An image state outside a metal

The image charge is 1, and its plane lies β = 1 behind the wall, so v = 0.25/(z + 1). In atomic units H = −½ d²/dz² + V on the continuum z > 0, with a hard wall at 0 and V = −v. Enclose E, the second level.

Bounds are rounded outwards (lower ones down, upper ones up), and coefficients so as to lower each tangent and raise the parabola. Gaps and percentages come from the printed numbers.

Near 0, v ≈ 0.25 − 0.25z, and far out v ≈ 0.25/z − 0.25/z². Since V ≥ −0.25/z, the Coulomb level with one node, n = 2, gives E ≥ −0.25²/(2·2²) = −1/128. V is convex in 1/z, so it lies above its tangent at z = 18, −0.0007 − 0.2244/z. Hence E ≥ −0.0007 − 0.2244²/(2·2²) ≥ −0.007. V is concave in z², so it lies below the parabola −0.00703 + 0.0000008558z² that touches at z = 52. Its frequency is ω = √0.0000017116, so E ≤ −0.00703 + 3.5ω ≤ −0.00245.

Some values, each from the unrounded v:
z | z·v | V | tangent | parabola
0.9 | 0.118 | −0.132 | −0.250 | −0.00703
3 | 0.188 | −0.0625 | −0.0755 | −0.00702
8 | 0.222 | −0.0278 | −0.0288 | −0.00698
20 | 0.238 | −0.0119 | −0.0119 | −0.00669
30 | 0.242 | −0.00806 | −0.00818 | −0.00626
50 | 0.245 | −0.00490 | −0.00519 | −0.00489
80 | 0.247 | −0.00309 | −0.00351 | −0.00155
200 | 0.249 | −0.00124 | −0.00182 | 0.0272

Temple's E ≥ ⟨H⟩ − variance/(ρ − ⟨H⟩) needs a floor ρ under all but two levels. The tangent at z = 38, with n = 3, gives −0.000165 − 0.2374²/(2·3²) ≥ −0.003297. That is used as ρ.

Lehmann's and Ritz's bounds from z (1 + αz)exp(−αz), with a geometric sequence of α chosen afresh in each row. The moments (uncertified) are Ritz's, and the variance is that of the mixture with the highest Temple bound. Gaps are relative to the binding at the best upper bound.
functions | first α | ratio | ⟨z⟩ | ⟨v⟩ | variance | lower | upper | gap/binding | seconds, given the α
2 | 0.076 | 3 | 33.4 | 0.0101 | 2.3e-6 | −0.00684 | −0.00597 | 0.14 | 0.02
3 | 0.076 | 3 | 33.3 | 0.0102 | 3.0e-7 | −0.00610 | −0.00598 | 0.020 | 0.02
4 | 0.09 | 2 | 31.3 | 0.0107 | 8.8e-8 | −0.006071 | −0.006041 | 0.0050 | 0.02
6 | 0.1 | 1.5 | 30.1 | 0.0111 | 2.1e-8 | −0.0060599 | −0.0060537 | 0.0010 | 0.03
9 | 0.1 | 1.5 | 30.1 | 0.0111 | 3.0e-9 | −0.00605446 | −0.00605390 | 9.2e-5 | 0.04
13 | 0.03 | 1.5 | 30.0 | 0.0111 | 1.2e-12 | −0.00605424672 | −0.00605424629 | 7.1e-8 | 0.05

So −0.00605424672 ≤ E ≤ −0.00605424629. Half of the variance comes from z < 1.3 with two functions, and from z < 99 with 13. Relative to the binding energy, the earlier lower bounds fall short of the best upper one by 29% (Coulomb) and 16% (tangent). The state is bound by about 165 meV, 1.6 nm above the wall on average.

Some low levels:
level | tangent | parabola | lower | upper
1 | −0.02195 | −0.01153 | −0.0194170 | −0.0194165
2 | −0.007 | −0.00245 | −0.0060543 | −0.0060542
3 | −0.003297 | −0.001015 | −0.0029177 | −0.0029176
4 | −0.001898 | −0.00055 | −0.0017118 | −0.0017114
The first two levels' upper bounds give binding energies in the ratio 3.2, against 4 for 1/z.